Closed-walk bounds for the Γ-matrix Kitaev model on the square-octagon lattice with the diameters of its octagons, K = (1, 1, 1)

Spins 3/2, each with five anticommuting Hermitian matrices Γ that square to 1, sit on the infinite square-octagon lattice with the diameters of its octagons. Its 2D cell has four sites (A1 to A4), and A4(0,−1) is A4 shifted by (0,−1) cells. Each cell's ten bonds form three symmetry classes:
class 1, K₁ = 1: A1–A2, A1–A3, A2–A4, A3–A4 (making squares)
class 2, K₂ = 1: A1–A4(0,−1), A2–A3(1,0) (making dimers)
class 3, K₃ = 1: A1–A4(1,−1), A1–A4(−1,−1), A2–A3(1,1), A2–A3(1,−1) (diameters, making chains)
A site uses a different Γ for each of its bonds in H = Σ K ΓᵢΓⱼ. Bound the ground-state energy per site, e, without assuming a flux sector.

Bounds are rounded outwards (lower ones down, upper ones up), and any percentage after “over” down. Gaps come from the printed bounds.

Kitaev's mapping turns H into free Majorana fermions with conserved bond signs uᵢⱼ = −uⱼᵢ = ±1. For the best signs, e = −⟨|ε|⟩/2, averaged over the eigenvalues ε of Mᵢⱼ = iKuᵢⱼ. Row sums show |ε| ≤ 5. The moments μₙ = ⟨εⁿ⟩ count closed walks, and odd loops cancel against their reverses. Let w₁, w₂, w₃, w₄, w₅, w₆ be the mean product of iu around these loops, from −1 (π flux) to 1:
w₁: A1–A2–A3(1,−1)–A4(1,−1), two squares a cell
w₂: A1–A4(0,−1)–A1(1,0)–A4(1,−1), two squares a cell
w₃: A1–A2–A4–A3, one square a cell
w₄: A1–A2–A3(1,−1)–A4(1,−1)–A1(1,0)–A4(0,−1), four hexagons a cell
w₅: A1–A3–A4–A2–A3(1,−1)–A4(1,−1), four hexagons a cell
w₆: A1–A4(0,−1)–A1(1,0)–A4(2,−1)–A1(2,0)–A4(1,−1), two hexagons a cell
With ΣK² = 5 at A1,
  μ₂ = 5
  μ₄ = 45 + 4w₁ + 4w₂ + 2w₃
  μ₆ = 485 + 96w₁ + 96w₂ + 48w₃ + 12w₄ + 12w₅ + 6w₆
  μ₈ = 5735 + 1792w₁ + 1792w₂ + 896w₃ + 400w₄ + 400w₅ + 200w₆ + 724v
where −1 ≤ v ≤ 1 averages the 161 further loops a cell that 8 steps can trace.

Cauchy–Schwarz gives e ≥ −√μ₂/2 ≥ −1.1181. An even polynomial that touches t = |ε| from above at 3/2 and 3 uses more:
  8019 + 6075t² − 432t⁴ + 16t⁶ − 13122t = (2t − 3)²(t − 3)²(99 + 36t + 4t²) ≥ 0.
Averaging gives 13122⟨|ε|⟩ ≤ 26714 − 192w₁ − 192w₂ − 96w₃ + 192w₄ + 192w₅ + 96w₆, which is at most 27674, at w₁ = −1, w₂ = −1, w₃ = −1, w₄ = 1, w₅ = 1 and w₆ = 1. So e ≥ −13837/13122 > −1.0545.

For a trial sector, take u = 1 along each bond as listed, but −1 on A1–A2, A1–A4(1,−1) and A2–A3(1,1), repeated in every cell. Then w₁ = −1, w₂ = −1, w₃ = −1, w₄ = 1, w₅ = 1 and w₆ = 1, and this sector has μ₄ = 35 and μ₆ = 275. Hölder's inequality gives e ≤ −√(μ₂³/μ₄)/2 ≤ −0.9449, and polynomials under |ε| of degree 8 and 60 give −1.0188 and −1.0453. An uncertified band sum is −1.0454.

Any even polynomial above |ε| on [0, 5] bounds e from below once every loop is given its worst flux. A linear program picks one of each degree, and Sturm's theorem checks it. The last two columns describe the uncertified optimum, and like the gap they use the loop relations.
degree | loop types | e ≥ | with loop relations | relative gap to −1.0453 | touches at t | w₁, w₂, w₃, w₄
2 | 0 | −1.1181 | −1.1181 | 7.0% | 2.2 | –
4 | 3 | −1.0958 | −1.0958 | 4.8% | 2.1, 5.0 | −1, −1, −1
6 | 6 | −1.0532 | −1.0532 | 0.76% | 1.4, 2.9 | −1.00, −1.00, −1.00, 1
8 | 40 | −1.0532 | −1.0519 | 0.63% | 1.3, 2.8, 5.0 | −1, −1, −1, 1
10 | 213 | −1.0532 | −1.0484 | 0.30% | 1.2, 2.6, 3.2 | −0.99, −0.99, −0.99, 1
The 6022 loop relations at degree 10 are among the linear inequalities that follow when two loops' signs fix that of a third.

The best lower bound is the table's entry for degree 10 with loop relations, from a separate polynomial that isn't printed. So −1.0484 ≤ e ≤ −1.0453. At degree 10 with the loop relations, w₁ ≥ −0.83 would force e ≥ −1.0451, so over 91% of those squares have π flux; and w₂ ≥ −0.81 would force e ≥ −1.0451, so over 90% of those squares have π flux; and w₃ ≥ −0.74 would force e ≥ −1.0452, so over 87% of those squares have π flux. Only w₁, w₂ and w₃ were tested in this way.